Is Seidl's plan optimal for five electrons with a softened Coulomb repulsion?

On a continuous line, the unit cells from x = 0 to 9 have constant densities ρ = A 0.2, B 0.4, C 0.6, D 0.9, E 0.9, F 0.9, G 0.5, H 0.4, J 0.2. Pairs at distance d repel with w = 1/√(d² + 4). V is the least mean repulsion of any plan, a joint distribution of the 5 positions with density ρ.

Bounds on V are rounded outwards (lower ones down, upper ones up), and percentages come from the printed numbers. Numbers after “at least” are rounded down, and those after “within” up, as is the constant κ.

With ∫xρ = 22.3 and ∫x²ρ ≈ 119.6667, the mean d² of a pair is at most (1/2)(119.6667 − 497.29/5) ≈ 10.104, which would need a fixed centre of mass. As w is falling and convex in d², V ≥ 2.662.

The running totals of ρ are 0.2, 0.6, 1.2, 2.1, 3, 3.9, 4.4, 4.8, 5. Seidl's plan puts particles where they reach t, t + 1, t + 2, t + 3 and t + 4, for t uniform in (0, 1), moving linearly through
t | positions | repulsion, at the unrounded positions
0 | 0, 2.67, 3.89, 5, 6.2 | 3.059
0.1 | 0.5, 2.83, 4, 5.11, 6.4 | 3.117
0.2 | 1, 3, 4.11, 5.22, 6.6 | 3.183
0.4 | 1.5, 3.22, 4.33, 5.44, 7 | 3.201
0.6 | 2, 3.44, 4.56, 5.67, 7.5 | 3.203
0.8 | 2.33, 3.67, 4.78, 5.89, 8 | 3.170
0.9 | 2.5, 3.78, 4.89, 6, 8.5 | 3.107
1 | 2.67, 3.89, 5, 6.2, 9 | 3.038
Integrating over t gives V ≤ 3.160409. The plan would be optimal if w were convex in d, but w is concave below d ≈ 1.41. The tangent at d = 2.55 stays under w down to 0, and using it on that stretch makes w convex and gives V ≥ 3.098934. The two differ because neighbours come within 1.12.

A plan on cell centres becomes a continuous one, with the same distances, when all particles slide together across their cells. This one gives V ≤ 3.185:
probability | cells | d | repulsion, rounded
0.1 | ADDFG | 3, 3, 5, 6, 0, 2, 3, 2, 3, 1 | 3.108
0.1 | ADEFG | 3, 4, 5, 6, 1, 2, 3, 1, 2, 1 | 3.171
0.3 | BDEFH | 2, 3, 4, 6, 1, 2, 4, 1, 3, 2 | 3.115
0.1 | BDEGG | 2, 3, 5, 5, 1, 3, 3, 2, 2, 0 | 3.211
0.1 | CCEFG | 0, 2, 3, 4, 2, 3, 4, 1, 2, 1 | 3.457
0.1 | CCEFH | 0, 2, 3, 5, 2, 3, 5, 1, 3, 2 | 3.211
0.2 | CDEFJ | 1, 2, 3, 6, 1, 2, 5, 1, 4, 3 | 3.171

For a lower bound, take any plan and round each coordinate up or down at random, independently and without bias, to a mesh of spacing h. That adds a variance of h²/6 on average, so if w″ ≤ κ the repulsion rises by at most κh²/6 for each pair, or 5κh²/3 in all. Here w″ peaks at d² = 6, and κ = 0.0253 suffices. Whatever the plan, each cell's weight goes equally to its ends, giving node occupations m. So for any potential u on the nodes, the rounded plan costs at least the mesh bound, Σmu + min(repulsion − Σu), minimized over all their configurations. For h = 1, with an optimal u rounded:
x = 0, 1, 2, 3, 4, 5, 6, 7, 8, 9: m = 0.1, 0.3, 0.5, 0.75, 0.9, 0.9, 0.7, 0.45, 0.3, 0.1; u = 0.015, 0.201, 0.429, 0.672, 0.798, 0.783, 0.642, 0.401, 0.173, 0
Rounded down, Σmu is 2.8849 and the minimum is 0.2563, with particles at 1, 3, 4, 6 and 6.

Finer meshes, with upper bounds from sliding plans across cells of side h (the best of which stands for V in gap/V), give
h | nodes | mesh bound | 5κh²/3, rounded up | V ≥ | V ≤ | gap/V | time
1 | 10 | 3.141 | 0.043 | 3.098 | 3.185 | 2.8% | 0.04 s
1/2 | 19 | 3.1554 | 0.0106 | 3.1448 | 3.1646 | 0.63% | 0.1 s
1/4 | 37 | 3.1572 | 0.0027 | 3.1545 | 3.1599 | 0.17% | 1 s
1/8 | 73 | 3.15797 | 0.00066 | 3.15731 | 3.15860 | 0.041% | 18 s

In the finest mesh plan, particles can coincide, and the centre of mass has variance 0.16, against 0.24 in Seidl's. A particle's mean distance to its nearest neighbour, by its cell, is (uncertified)
cell | A | B | C | D | E | F | G | H | J
Seidl's plan | 2.33 | 1.72 | 1.28 | 1.11 | 1.11 | 1.11 | 1.33 | 1.83 | 2.48
mesh plan | 2.48 | 1.92 | 0.93 | 0.88 | 0.94 | 1.02 | 0.99 | 2.02 | 2.59

The best of these bounds are 3.15731 ≤ V ≤ 3.15860, so Seidl's plan is too high by at least 0.057%. Changing the range in w = 1/√(d² + s), and taking the better of the mesh h = 1/8 and the bounds from Seidl's plan:
s | V ≥ | V ≤ | Seidl's plan | which is
0.25 | 4.6075 | 4.6076 | 4.6076 | optimal, as the tangent at d = 0.64 leaves w unchanged at all its distances
1 | 4.0975 | 4.1021 | 4.1021 | within 0.12%, but not proved optimal
9 | 2.5019 | 2.5025 | 2.5107 | too high by at least 0.32%
36 | 1.498082 | 1.498224 | 1.503030 | too high by at least 0.32%